A particle in a wavy disc with the harmonics 5 and 6

A hard wall follows (0.6ρ cos t, ρ sin t), with ρ = 1 + 0.1 cos 5t + 0.05 cos 6t. Bound the lowest eigenvalue λ of the continuum −∇² inside.

Bounds, including those on the sums u and v, are rounded outwards (lower ones down, upper ones up). Percentages come from the printed bounds.

The area is 0.60375π, so Faber–Krahn gives λ ≥ 9.578. In polar coordinates, these two sums solve −∇²ψ = k²ψ exactly, for k = 3.27 and 3.47:

u = J₀(3.27r) + 0.06 J₁(3.27r) cos θ − 0.64 J₂(3.27r) cos 2θ + 0.57 J₃(3.27r) cos 3θ + 0.98 J₄(3.27r) cos 4θ + 4.6 J₅(3.27r) cos 5θ + 9.9 J₆(3.27r) cos 6θ
v = J₀(3.47r) − 0.02 J₁(3.47r) cos θ − 0.53 J₂(3.47r) cos 2θ + 0.61 J₃(3.47r) cos 3θ + 0.7 J₄(3.47r) cos 4θ + 3 J₅(3.47r) cos 5θ + 4.8 J₆(3.47r) cos 6θ

Along the part of the wall that symmetry doesn't repeat, with each term rounded to four decimals and left out if that gives zero:

t | r, θ | u on the wall | v on the wall
0° | 0.690, 0.0° | 0.0793 + 0.0328 − 0.2598 + 0.0982 + 0.0510 + 0.0565 + 0.0236 = 0.0816 | 0.0055 − 0.0104 − 0.2279 + 0.1202 + 0.0447 + 0.0482 + 0.0159 = −0.0038
15° | 0.651, 24.1° | 0.1500 + 0.0310 − 0.1626 + 0.0262 − 0.0045 − 0.0219 − 0.0138 = 0.0044 | 0.0776 − 0.0100 − 0.1438 + 0.0322 − 0.0040 − 0.0187 − 0.0094 = −0.0761
30° | 0.623, 43.9° | 0.2032 + 0.0248 − 0.0089 − 0.0511 − 0.0354 − 0.0271 − 0.0015 = 0.1040 | 0.1325 − 0.0081 − 0.0079 − 0.0631 − 0.0312 − 0.0233 − 0.0010 = −0.0021
45° | 0.766, 59.0° | −0.0513 + 0.0153 + 0.1346 − 0.1239 − 0.0406 + 0.0386 + 0.0422 = 0.0149 | −0.1241 − 0.0047 + 0.1161 − 0.1501 − 0.0353 + 0.0327 + 0.0283 = −0.1371
60° | 1.008, 70.9° | −0.3436 + 0.0044 + 0.2405 − 0.1719 + 0.0400 + 0.2906 + 0.0772 = 0.1372 | −0.3799 − 0.0009 + 0.1911 − 0.1985 + 0.0335 + 0.2398 + 0.0508 = −0.0641
75° | 1.073, 80.9° | −0.3812 + 0.0013 + 0.2781 − 0.1017 + 0.1619 + 0.2671 − 0.1468 = 0.0787 | −0.4003 − 0.0001 + 0.2135 − 0.1155 + 0.1343 + 0.2184 − 0.0958 = −0.0455
90° | 0.950, 90.0° | −0.2940 + 0.3111 + 0.1436 − 0.1357 = 0.0250 | −0.3435 + 0.2535 + 0.1216 − 0.0898 = −0.0582
105° | 0.884, 99.1° | −0.2206 − 0.0036 + 0.2934 + 0.0759 + 0.0927 − 0.1209 − 0.0532 = 0.0637 | −0.2819 + 0.0010 + 0.2448 + 0.0900 + 0.0793 − 0.1013 − 0.0354 = −0.0035
120° | 0.917, 109.1° | −0.2590 − 0.0067 + 0.2444 + 0.1480 + 0.0303 − 0.1962 + 0.0468 = 0.0076 | −0.3150 + 0.0018 + 0.2017 + 0.1745 + 0.0258 − 0.1637 + 0.0310 = −0.0439
135° | 0.883, 121.0° | −0.2195 − 0.0117 + 0.1454 + 0.1644 − 0.0641 − 0.0716 + 0.0914 = 0.0343 | −0.2809 + 0.0032 + 0.1213 + 0.1951 − 0.0548 − 0.0600 + 0.0608 = −0.0153
150° | 0.748, 136.1° | −0.0203 − 0.0221 − 0.0108 + 0.0782 − 0.0668 + 0.0626 − 0.0043 = 0.0165 | −0.0939 + 0.0068 − 0.0093 + 0.0950 − 0.0582 + 0.0532 − 0.0029 = −0.0093
165° | 0.618, 155.9° | 0.2113 − 0.0315 − 0.1528 − 0.0231 − 0.0038 + 0.0172 − 0.0103 = 0.0070 | 0.1409 + 0.0103 − 0.1359 − 0.0285 − 0.0033 + 0.0148 − 0.0070 = −0.0087
180° | 0.570, 180.0° | 0.3028 − 0.0349 − 0.2057 − 0.0616 + 0.0258 − 0.0233 + 0.0079 = 0.0110 | 0.2367 + 0.0116 − 0.1844 − 0.0765 + 0.0229 − 0.0201 + 0.0054 = −0.0044

A fine grid with a bound on the second derivative proves u ≥ 0.0031 and v ≤ −0.0019 on the whole wall. As v(0) = 1, a nodal domain of v lies inside, so λ ≤ 3.47² = 12.0409. If u were negative somewhere inside, that nodal domain would have the level 3.27², and so by Faber–Krahn an area of at least 0.5408π. For r ≤ 0.3, |Jₘ(x)| ≤ (x/2)ᵐ/m! gives u ≥ J₀(0.981) − 0.122 > 0. The remaining area 0.51375π is too small. So u is positive, and by Barta λ ≥ 3.27² = 10.6929. Linear programs for the coefficients, which must leave a margin for the gaps in the grid, give:

highest order | lower | upper | gap/upper | time
0 | 4.9 | 17.9 | 73% | 0.2 s
1 | 5.4 | 16.2 | 67% | 0.5 s
2 | 8.9 | 13.6 | 35% | 0.4 s
4 | 9.2 | 12.9 | 29% | 0.6 s
7 | 10.8 | 12.0 | 10% | 0.8 s
11 | 11.05 | 11.69 | 5.5% | 1.2 s
17 | 11.14 | 11.60 | 4.0% | 1.9 s

The best lower bound, 11.14, beats Faber–Krahn by 16%.